4-state Potts model on the edge-centred cubic lattice, with J₁, J₂ and J₃

The infinite edge-centred cubic lattice consists of the integer points (x, y, z) with no odd coordinate (type A) or one (type B), with metric R² = x² + y² + z². Each site has one of 4 colours s, and H = Σ J δ(sᵢ, sⱼ), counting each pair once, with couplings labelled by symmetry class.

class | R² | example | pairs per site
1 | 1 | (0,0,0) to (1,0,0), A–B | 3/2
2 | 2 | (1,0,0) to (0,1,0), B–B | 3
3 | 4 | (0,1,0) to (2,1,0), B–B, no site at its midpoint | 3/2

Bound the ground-state energy per site, E₀, for (J₁, J₂, J₃) = (−6, 1, 2), (−1, 1, 1) and (−3, 1, 1).

With spatial averages P = ⟨δ(sᵢ, sⱼ)⟩, the energy per site is E = (3/2)J₁P₁ + 3J₂P₂ + (3/2)J₃P₃. An inequality that holds in every state of a small cluster can be averaged over all the cluster's symmetry images. That makes it a linear constraint on these moments in any configuration, periodic or not. Below, a, b, c, … are the values on a cluster's sites, in order, and brackets give the classes of their pairs. Each step adds a constraint that the last optimum violates, and minimizes E again. The steps were picked from a wider search, with the final certificate known.

For (−6, 1, 2), E = −9P₁ + 3P₂ + 3P₃. Term by term, E ≥ −9 at the moments (P₁, P₂, P₃) = (1, 0, 0).
On the right triangle a (0,0,0), b (1,0,0), c (0,1,0) [ab, ac in class 1; bc in 2], weights −1, 1, 1 give ⟨Σ N²⟩ = 3 − 4P₁ + 2P₂ ≥ 1, or L₁ = 1 − 2P₁ + P₂ ≥ 0. Here N is the total weight of the sites of one colour, and 4 integers with a given sum have the least Σ N² when as equal as possible. It was −1 at the last optimum; now linear programming gives E ≥ −6 at (1, 1, 0).
On the right triangle a (1,0,0), b (0,1,0), c (2,1,0) [ab, ac in 2; bc in 3], weights −1, 1, 1 give ⟨Σ N²⟩ = 3 − 4P₂ + 2P₃ ≥ 1, or L₂ = 1 − 2P₂ + P₃ ≥ 0. It was −1; now E ≥ −21/4 at (3/4, 1/2, 0).
The certificate is E + 21/4 = (9/2)L₁ + (3/4)L₂ + (9/4)P₃, in which no term is negative. From above, a search of periodic cells suggests colour 1 at (0,0,0), (1,0,0), (3,0,0), (0,1,0), (0,3,0), (0,0,1), (0,0,3); otherwise colour 2, with periods (2,2,2), (2,−2,2), (−2,2,2) (16-site cell). Per cell 18 of 24, 24 of 48 and 0 of 24 pairs are alike, which matches the optimum, so E₀ = −21/4.
Relative to the ordering energy (a uniformly random configuration’s energy minus this one’s), −3/4 + 21/4 = 9/2, the gap went 83%, 17%, 0, and dropping one constraint reopens it to 83% (L₁) or 17% (L₂). For general couplings the multipliers are −3J₁/4 on L₁, (−3J₁ − 12J₂)/8 on L₂ and (3J₁ + 12J₂ + 12J₃)/8 on P₃. Varying J₂ alone, the proof holds for −1/2 ≤ J₂ ≤ 3/2. Below −1/2 the structure is beaten by colour 1 everywhere, with moments (1, 1, 1). Above 3/2 it is beaten by colour 1 at (0,1,0), (0,3,0); colour 2 at (0,0,0), (1,0,0), (3,0,0), (0,0,1), (0,0,3); otherwise colour 3, with periods (2,2,2), (2,−2,2), (−2,2,2) (16-site cell), with moments (2/3, 1/3, 0).

For (−1, 1, 1), E = −(3/2)P₁ + 3P₂ + (3/2)P₃. With L₁ and L₂, E ≥ −3/4 at (1/2, 0, 0).
On the tetrahedron a (0,0,0), b (1,0,0), c (0,1,0), d (0,0,1) [ab, ac, ad in 1; bc, bd, cd in 2], weights −1, 1, 1, 1 give ⟨Σ N²⟩ = 4 − 6P₁ + 6P₂ ≥ 1+1, or L₃ = 1 − 3P₁ + 3P₂ ≥ 0. It was −1/2; now E ≥ −1/2 at (1/3, 0, 0).
The certificate is E + 1/2 = (1/2)L₃ + (3/2)P₂ + (3/2)P₃. Take colour 1 at (0,0,0), (0,1,0), (0,3,0), (2,0,1), (1,2,2), (3,2,2), (2,0,3); colour 2 at (1,0,0), (3,0,0), (2,2,0), (2,2,1), (0,1,2), (0,2,2), (0,3,2), (2,2,3); colour 3 at (2,0,0), (2,1,0), (2,3,0), (0,2,1), (1,0,2), (2,0,2), (3,0,2), (0,2,3); otherwise colour 4, with periods (4,0,0), (0,4,0), (0,0,4) (32-site cell). Per cell 16 of 48, 0 of 96 and 0 of 48 pairs are alike, which matches the optimum, so E₀ = −1/2.
Relative to the ordering energy, 3/4 + 1/2 = 5/4, the gap went 20%, 0, and dropping one constraint reopens it to 20% (L₃). In this structure (2,2,0), (2,2,2), (2,0,0), (2,0,2), (0,2,0), (0,2,2), (0,0,0) and (0,0,2) and their periodic copies can each change at no cost, and no two share a term, so the residual entropy is at least (1/4) ln 3 per site.

For (−3, 1, 1), E = −(9/2)P₁ + 3P₂ + (3/2)P₃. With L₁ to L₃, E ≥ −2 at (2/3, 1/3, 0).
The certificate is E + 2 = (3/2)L₁ + (1/2)L₃ + (3/2)P₃. Take colour 1 at (0,1,0), (0,3,0); colour 2 at (0,0,0), (1,0,0), (3,0,0), (0,0,1), (0,0,3); otherwise colour 3, with periods (2,2,2), (2,−2,2), (−2,2,2) (16-site cell). Per cell 16 of 24, 16 of 48 and 0 of 24 pairs are alike, which matches the optimum, so E₀ = −2.
Relative to the ordering energy, 2, dropping one constraint reopens the gap to 13% (L₁) or 13% (L₃). In this structure (0,3,0) and (0,1,0) and their periodic copies can each change at no cost, and no two share a term, so the residual entropy is at least (1/8) ln 2 per site.

The searches whose results were kept took 0.04 s, with candidate clusters and inequalities already listed.